Temple's inequality by Wick ordering in two dimensions

(a) A particle in two dimensions has H = −∇² + V with V = x⁴ + y⁴/4 − x²y/10 + 4x² + y² (ħ²/2m = 1). E₀ is its lowest energy. Enclose E₀ from the mean and variance of H in a Gaussian.
(b) As in (a), with V = x⁴ + y⁴/4 − 2x²y + 4x² + y².

Bounds are rounded outwards (lower ones down, upper ones up), and energy variances are rounded up. Gaps and percentages come from the rounded numbers as printed.

(a) The ground state is unchanged by every reversal of coordinates that keeps V; let E₁ be the next such level. With V₀ = 4x² + 25y²/16,
  V − V₀ = (x² − y²/20 − 1/20)² + (99/400)(y² − 227/198)² + (1/10)(xy − x/2)² + 3x²/40 − 2077/6336
V₀'s first such excited state is the one that grows as y times its Gaussian, at 2 + 5/4 + 5/2 = 23/4, so E₁ ≥ 23/4 − 2077/6336 > 27/5 = ρ. If E₁ ≥ ρ, then (H − E₀)(H − ρ) ≥ 0, so a state of mean energy η < ρ and variance σ² gives Temple's bounds η − σ²/(ρ − η) ≤ E₀ ≤ η.

If a Gaussian φ² gives x the variance α, the Wick powers :x²: = x² − α, :x³: = x³ − 3αx and :x⁴: = x⁴ − 6αx² + 3α² are orthogonal, with ⟨(:xⁿ:)²⟩ = n!αⁿ. Mixed powers are their products. In them, the constant term of Hφ/φ is η and the rest gives σ².

Take φ = e^(−5x²/4 − 3y²/4), with variances (1/5, 1/3). Then
  Hφ/φ = x⁴ + y⁴/4 − x²y/10 − 9x²/4 − 5y²/4 + 4
    = :x⁴: + (1/4):y⁴: − (1/10):x²y: − (21/20):x²: − (3/4):y²: − (1/50):y: + 1001/300
  σ² = (24/625) + (1/4)²(8/27) + (1/10)²(2/75) + (21/20)²(2/25) + (3/4)²(2/9) + (1/50)²(1/3) ≤ 0.271
with 46% of that from :y²:. So η = 1001/300 and E₀ ≥ 1001/300 − 0.271/(27/5 − 1001/300) > 3.205.

Take φ = e^(−9x²/8 − 5y²/8), with variances (2/9, 2/5). Then
  Hφ/φ = x⁴ + y⁴/4 − x²y/10 − 17x²/16 − 9y²/16 + 7/2
    = :x⁴: + (1/4):y⁴: − (1/10):x²y: + (13/48):x²: + (3/80):y²: − (1/45):y: + 8929/2700
  σ² = (128/2187) + (1/4)²(384/625) + (1/10)²(16/405) + (13/48)²(8/81) + (3/80)²(8/25) + (1/45)²(2/5) ≤ 0.106
with 55% of that from :x⁴:. So η = 8929/2700 and E₀ ≥ 8929/2700 − 0.106/(27/5 − 8929/2700) > 3.256.

So 3.256 ≤ E₀ ≤ 3.308, a gap of 1.6% of the zero-point energy. Numerically (uncertified) E₀ ≈ 3.3006. On the same scale the lower bounds 3.205 and 3.256 miss it by 2.9% and 1.4%, and the upper bounds 3.337 and 3.308 by 1.1% and 0.22%.

(b) With V₀ = 9x²/4 + 25y²/16,
  V − V₀ = (x² − 5y²/16 − y/8 + 1/4)² + (39/256)(y² − 10y/39 − 20/13)² + (5/8)(xy − 7x/5)² + x²/40 + (23/624)(y − 18/23)² − 41/92
V₀'s first such excited state is the one that grows as y times its Gaussian, at 3/2 + 5/4 + 5/2 = 21/4, so E₁ ≥ 21/4 − 41/92 > 24/5 = ρ.

Take φ = e^(−x² − y²/2), with variances (1/4, 1/2). Then
  Hφ/φ = x⁴ + y⁴/4 − 2x²y + 3
    = :x⁴: + (1/4):y⁴: − 2:x²y: + (3/2):x²: + (3/4):y²: − (1/2):y: + 27/8
  σ² = (3/32) + (1/4)²(3/2) + 2²(1/16) + (3/2)²(1/8) + (3/4)²(1/2) + (1/2)²(1/2) ≤ 1.13
with 25% of that from :x²:. So η = 27/8 and E₀ ≥ 27/8 − 1.13/(24/5 − 27/8) = 5887/2280 > 2.582.

Take φ = e^(−5x²/4 − 5y²/8), with variances (1/5, 2/5). Then
  Hφ/φ = x⁴ + y⁴/4 − 2x²y − 9x²/4 − 9y²/16 + 15/4
    = :x⁴: + (1/4):y⁴: − 2:x²y: − (21/20):x²: + (3/80):y²: − (2/5):y: + 663/200
  σ² = (24/625) + (1/4)²(384/625) + 2²(4/125) + (21/20)²(2/25) + (3/80)²(8/25) + (2/5)²(2/5) ≤ 0.358
with 36% of that from :x²y:. So η = 663/200 and E₀ ≥ 663/200 − 0.358/(24/5 − 663/200) > 3.073.

So 3.073 ≤ E₀ ≤ 3.315, a gap of 7.4% of the zero-point energy. Numerically (uncertified) E₀ ≈ 3.2567. On the same scale the lower bounds 2.582 and 3.073 miss it by 21% and 5.6%, and the upper bounds 3.375 and 3.315 by 3.6% and 1.8%.